Classical Heisenberg spins on the three-layer bcc(100) film, with J₁ and J₂′

The infinite three-layer bcc(100) film consists of the integer points (x, y, z) with x ≡ y ≡ z mod 2 and z = 0, 2 (type A) or 1 (type B), with metric R² = x² + y² + z². Each site has a classical unit vector S in three dimensions, and H = Σ J Sᵢ·Sⱼ, counting each pair once, with couplings labelled by symmetry class.

class | R² | example | pairs per site
1 | 3 | (0,0,0) to (1,1,1), A–B | 8/3
2′ | 4 | (−1,1,1) to (1,1,1), B–B | 2/3

Bound the ground-state energy per site, E₀, for (J₁, J₂′) = (10, 11), (10, 9), (−1, 1) and (10, 3).

Decimal bounds are rounded outwards (lower ones down, upper ones up). Gaps come from the printed bounds.

The Luttinger–Tisza method relaxes |S| = 1 on every site to ⟨|S|²⟩ = 1 on average. The energy is then a quadratic form in Fourier modes, so E₀ ≥ min λ(k), where λ is the lowest eigenvalue of Λ = ½ Σ J e^(ik·r), summed over the separations r from one sublattice to another. Here k·r = ux + vy, and the sublattices are those of (0,0,0), (0,0,2) and (1,1,1). The nonzero upper entries are
Λ₁₃ = Λ₂₃ = 2J₁ cos u cos v
Λ₃₃ = J₂′(cos 2u + cos 2v)

Symmetric points of the zone, with some exact eigenvalues, are:
k₁ = (0°, 0°): 0, and two more
k₂ = (90°, 0°): 0 (×3)
k₃ = (90°, 90°): −2J₂′, 0 (×2)

For (10, 11), in terms of each class's mean C = ⟨Sᵢ·Sⱼ⟩, the energy per site is E = (80/3)C₁ + (22/3)C₂′ ≥ −34. A squared sum of the spins a, b, c, … of a cluster is never negative, and averaging it over the cluster's symmetry images constrains these means. Brackets give the classes of its pairs. Elaborate squares can do better than simple ones, but are listed only where they match the best bound from λ.
On the triangle a (0,0,0), b (−1,1,1), c (1,1,1) [ab, ac in class 1; bc in 2′], ⟨|2a + b + c|²⟩ = 6 + 8C₁ + 2C₂′, so L₁ = 3 + 4C₁ + C₂′ ≥ 0.
On the sites of L₁, L₂ = ⟨|a + b + c|²⟩ = 3 + 4C₁ + 2C₂′ ≥ 0. So E + 20 = 6L₁ + (2/3)L₂ ≥ 0.
In floating point, λ = −19.3480, 0, −22 at the symmetric points. The least found is −22, at k₃. That is weaker than the bound so far. The eigenvector at (90°, 90°) would need |S|² = (0, 0, 3) on the sublattices.
Lyons and Kaplan fix ⟨|S|²⟩ on each type of site, so a shift of Λ’s diagonal that sums to zero costs unit spins nothing. Adding −14/11 on A and 28/11 on B lifts the least λ to −214/11, at k₁ and k₃. A grid of N steps along each reciprocal period misses at most B(2π/N)²/8, where B sums bounds on Λ's second derivatives in those phases. With B = 42, the grid N = 8192 (refined only where needed, in interval arithmetic) has the least λ = −214/11, and so proves E₀ ≥ −19.4546.
Collinear spins at azimuth k·r + φ on the site at r (one φ for each sublattice), with k = (0°, 0°), φ = (0°, 0°, 180°), all at polar angle 90° (as whenever none is given), have C = (−1, 1) and E = −58/3. Coplanar spins with k = (90°, 90°), φ = (0°, 180°, 180°) and polar angles (0°, 0°, 155.4°) have C = (−0.909236, 0.653421) and E ≤ −19.4545. So −19.4546 ≤ E₀ ≤ −19.4545. Relative to the size of the upper bound, the gaps were 75% (bonds), 2.8% (squares) and 0.00051% (Lyons–Kaplan, all from the grid and rounding).

For (10, 9), E = (80/3)C₁ + 6C₂′ ≥ −98/3. Better, E + 62/3 = 6L₁ + (8/3)(1 + C₁) ≥ 0.
Here λ = −20.6816, 0, −18 at the symmetric points. The least found is −20.6816, at k₁. That is weaker than the bound so far.
Adding −2/3 on A and 4/3 on B lifts the least λ to −62/3, at k₁.
Collinear spins with k = (0°, 0°), φ = (0°, 0°, 180°) have C = (−1, 1) and E = −62/3. So E₀ = −62/3. The gaps were 58% (bonds) and 0 (squares).

For (−1, 1), E = −(8/3)C₁ + (2/3)C₂′ ≥ −10/3.
On the sites of L₁, ⟨|2a − b − c|²⟩ = 6 − 8C₁ + 2C₂′, so L₃ = 3 − 4C₁ + C₂′ ≥ 0. So E + 2 = (2/3)L₃ ≥ 0.
Here λ = −2, 0, −2 at the symmetric points. The least found is −2, at k₁ and k₃.
Collinear spins with k = (0°, 0°), φ = (0°, 0°, 0°) have C = (1, 1) and E = −2. So E₀ = −2. The gaps were 67% (bonds) and 0 (squares).

For (10, 3), E = (80/3)C₁ + 2C₂′ ≥ −86/3. Better, E + 74/3 = 2L₁ + (56/3)(1 + C₁) ≥ 0.
Here λ = −25.4429, 0, −6 at the symmetric points. The least found is −25.4429, at k₁. That is weaker than the bound so far. The eigenvector at (0°, 0°) would need |S|² = (0.83, 0.83, 1.34) on the sublattices.
Adding −14/3 on A and 28/3 on B lifts the least λ to −74/3, at k₁.
Collinear spins with k = (0°, 0°), φ = (0°, 0°, 180°) have C = (−1, 1) and E = −74/3. So E₀ = −74/3. The gaps were 16% (bonds) and 0 (squares).